Exact dimer ground states of a spin-(½, ½, 3/2) chain with one dimer and a lone spin per cell

Each cell n ∈ ℤ has spins aₙ, bₙ and cₙ of lengths ½, ½ and 3/2 (ħ = 1), in that order. With Tₙ = aₙ + bₙ,

H = D + λV, D = Σₙ 0.5 Tₙ², V = Σₙ [bₙ·Tₙ₊₁ + 2 cₙ·Tₙ₊₁ + cₙ·Tₙ].

Singlets on these dimers have energy 0. Bracket the range −λ₋ ≤ λ ≤ λ₊ in which no state is lower.

Bounds are rounded outwards (lower ones down, upper ones up), but values after ≈ are rounded to the nearest. Percentages come from the printed bounds.

If C is a spin, or a sum of spins, outside a dimer of total spin T, and has length at most ℓ, then −r T²/2 ≤ C·T ≤ ℓ T²/2, with r = 1 for ℓ = ½ and ℓ + 1 otherwise, the triplet being the worst case. H ≥ 0 as long as each dimer's term in D pays for its terms in λV.

For λ > 0, the terms of V, grouped by dimer, obey (bₙ₋₁ + cₙ₋₁ + cₙ)·Tₙ + cₙ₋₁·Tₙ ≥ −(9/2 + 5/2) Tₙ²/2, so λ₊ ≥ 1/7. H is also the sum of the translates of

0.5 T₂² + λ[b₁·T₂ + 2 c₁·T₂ + c₂·T₂],

which on b₁…c₂ first turns negative at |λ| = 0.2165 for total spin ½, 0.1742 for 3/2, 0.1517 for 5/2 and 0.6076 for 7/2 (and no sooner for any other), so λ₊ ≥ 0.151.

Any state with ⟨λV⟩ < 0 wins once |λ| > ⟨D⟩/|⟨V⟩|. Trial states that gained little or nothing are left out. As a product state that repeats every two cells, couple a₁ with b₁ to a singlet, so that ⟨a₁·b₁⟩ = −3/4; couple c₁ with a₂ to total spin 1, pointing up, so that ⟨c₁·a₂⟩ = −5/4, ⟨cᶻ₁⟩ = 5/4 and ⟨aᶻ₂⟩ = −1/4; likewise c₂ with b₂, pointing up. Per cell this has ⟨D⟩ = 13/32 and ⟨V⟩ = −75/32, so λ₊ ≤ 13/75 ≈ 0.1733. The best state of a finite run, with singlets and unpolarized lone spins elsewhere, gives λ₊ ≤ 0.1624 on c₁…c₂ (total spin 2), 0.1607 on a₁…c₂ (2), 0.1590 on c₁…c₃ (5/2) and 0.1589 on a₁…c₃ (5/2). Sharing each term among its copies in a cluster, equally or optimally, gives these lower bounds on λ₊:

best cluster tried of each length | equal shares | optimized | short of 0.1589 by | time
b₁…c₂ | 0.1516 | 0.1516 | 4.6% | 0.02 s
c₁…b₃ | 0.1249 | 0.1532 | 3.6% | 0.04 s
c₁…c₃ | 0.1524 | 0.1566 | 1.4% | 0.07 s
b₁…c₃ | 0.1516 | 0.1567 | 1.4% | 0.1 s
c₁…b₄ | 0.137 | 0.1569 | 1.3% | 0.7 s
b₁…b₄ | 0.1339 | 0.1569 | 1.3% | 4 s

So 0.1569 ≤ λ₊ ≤ 0.1589. The lower bound comes from the row c₁…b₄, and the upper from the finite run a₁…c₃, by separate certificates that are not printed.

For λ < 0, the terms of −V, grouped by dimer, obey −(bₙ₋₁ + cₙ₋₁ + cₙ)·Tₙ − cₙ₋₁·Tₙ ≥ −(7/2 + 3/2) Tₙ²/2, so λ₋ ≥ 1/5.

As a product state that repeats every cell, point a₁, b₁, c₁ up. Per cell this has ⟨D⟩ = 1 and ⟨V⟩ = 5, so λ₋ ≤ 1/5. So λ₋ = 1/5 exactly.